One biased qubit and two modes with longitudinal and transverse coupling

With Pauli matrices X, Y, Z and untruncated oscillators a and b, in units of a's quantum,
H = 0.1X + 1.5Z + a†a + b†b + 0.6Z(a + a†) + 0.8X(b + b†).
Bound the ground energy E from below, by sums of squares and by constraints on the ground state's moments.

Bounds are rounded outwards (lower ones down, upper ones up). Gaps and percentages come from the printed numbers, unless stated otherwise.

H is real. A Ritz state with up to 8 quanta gives E ≤ −2.00333678, which is S ≈ 0.500 below the uncoupled level at −1.503. Dropping the squares A†A with A = 0.6Z + a and A†A with A = 0.8X + b leaves −1 + 0.1X + 1.5Z, so E ≥ −2.5034, a gap of 1.0 S.

Any other squares A†A may be dropped too, if what remains acts on the qubit alone. Letting A combine a, a†, b, b† and qubit operators of the same symmetry gives −2.0647, closing 88% of that gap. Further terms in A, the best pair first, with the runners-up in brackets:
iYa and iYa†: −2.0233, 96% closed (in their place, the pair with iYb would reach about −2.0233 and that with Xa −2.0339).
Xa and Xa†: −2.0113, 98% closed (in their place, the pair with Zb would reach about −2.0124 and that with Xb −2.0204).
Zb and Zb†: −2.0044, 99.8% closed (in their place, the pair with Xb would reach about −2.0110 and that with iYb −2.0113).

Pruned and rounded, such a certificate is H = R + Σ Qᵢⱼvᵢ†vⱼ, with Q positive semidefinite and given by its lower triangle:
v = (1, X, iY, b, Xa, Xa†, iYa, iYa†, Zb, Zb†),
Q = [0.006; 0.05, 0.707; −0.034, −0.713, 1.119; 0, 0.128, −0.153, 0.295; −0.01, −0.038, −0.317, 0.051, 0.543; 0.01, 0.148, −0.188, 0.004, 0.028, 0.039; −0.011, 0.054, −0.289, 0.114, 0.037, 0.026, 0.38; −0.011, −0.149, 0.179, −0.019, −0.026, −0.037, −0.028, 0.038; 0.02, −0.09, 0.389, 0, −0.176, −0.034, −0.113, 0.008, 0.594; −0.02, −0.243, 0.283, 0, −0.053, −0.062, −0.012, 0.062, 0, 0.111].
Expanding reproduces H's terms with oscillators, for example:
Za: −0.054 + 0.149 + 0.317 + 0.188 = 0.6
Xb: 0.128 + 0.389 + 0.283 = 0.8
a†a: 0.543 + 0.039 + 0.38 + 0.038 = 1
b†b: 0.295 + 0.594 + 0.111 = 1
a: −0.038 + 0.148 − 0.289 + 0.179 = 0
Xa: −0.01 + 0.01 = 0
iYa: −0.011 + 0.011 = 0
iYb: 0.09 − 0.243 + 0.153 = 0
Zb: 0.02 − 0.02 = 0
a²: 0.028 − 0.028 = 0
What remains is R = −2.02, so E ≥ −2.02. This short version closes 97% of the first gap.

Allowing every A that is linear in the oscillators is the same as minimizing ⟨H⟩ over moments of degree 2 with all ⟨A†A⟩ ≥ 0, and gives −2.00419. An eigenstate also has ⟨[H, O]⟩ = 0, which that optimum violates. Of the most violated cases, these four gain most, with shares from unrounded bounds:
[H, Xb] = −0.8 − Xb + 3iYb + 1.2i(Yab + Ya†b) has the mean 0.0063. Imposed alone, it closes 1.2% of what is left.
[H, iYb] = −0.8Z + 3Xb − iYb − 0.2Zb + 1.2(Xab + Xa†b) − 1.6(Zb² + Zb†b) has the mean 0.0053. Imposed alone, it closes under 1% of what is left.
[H, Za] = −0.6 − 0.2iYa − Za − 1.6i(Yab + Yb†a) has the mean 0.0011. Imposed alone, it closes under 1% of what is left.
[H, Zb] = −0.8iY − 0.2iYb − Zb − 1.6i(Yb² + Yb†b) has the mean 5.6e-4. Imposed alone, it closes under 1% of what is left.
A ground state has ⟨O†[H, O]⟩ ≥ 0 as well, since O cannot lower its energy. The cases that limit the fourth moments are
O = a²: ⟨1.2Za†²a + 2a†²a²⟩ ≤ 0.
O = ab: ⟨0.8Xa†b†a + 0.6Za†b†b + 2a†b†ab⟩ ≤ 0.
O = b²: ⟨1.6Xb†²b + 2b†²b²⟩ ≤ 0.

In the table O runs over the products whose commutator fits the degree, and ⟨Oᵢ†[H, Oⱼ]⟩ is a positive matrix.
constraints | moments | lower bound | gap/S | time
degree 2: squares | 32 | −2.00419 | 0.0017 | 8 ms
and [H, O] | 32 | −2.00376 | 8.5e-4 | 9 ms
and O†[H, O] | 32 | −2.00376 | 8.5e-4 | 10 ms
degree 4: squares alone | 145 | −2.00419 | 0.0017 | 50 ms
and O†[H, O] for O = a², ab, b² | 145 | −2.003357 | 4.0e-5 | 50 ms
and [H, O] | 145 | −2.003349 | 2.4e-5 | 60 ms
and O†[H, O] | 145 | −2.00333680 | 4.0e-8 | 70 ms
Squares of degree 4 alone gain nothing, as their quartic terms cannot cancel. The solver's residuals are bounded with the ground state's ‖aᵏψ‖ ≤ 0.6ᵏ and ‖bᵏψ‖ ≤ 0.8ᵏ, which follow from taking those powers for O. Maximizing ⟨H⟩ under the last row's constraints gives E ≤ −2.0033364 with no trial state.

With ⟨H⟩ held below the Ritz bound, the sixth row encloses these moments of the equal mixture of ground states:
moment | first row's optimum (uncertified) | proved
⟨X⟩ | −0.084 | [−0.0848, −0.0847]
⟨Z⟩ | −0.933 | [−0.9344, −0.9343]
⟨Za⟩ | −0.537 | [−0.5377, −0.5376]
⟨Xb⟩ | −0.206 | [−0.2021, −0.2019]
⟨a²⟩ | 0.322 | [0.3225, 0.3227]
⟨a†a⟩ | 0.315 | [0.3161, 0.3162]
⟨b†b⟩ | 0.061 | [0.0588, 0.0590]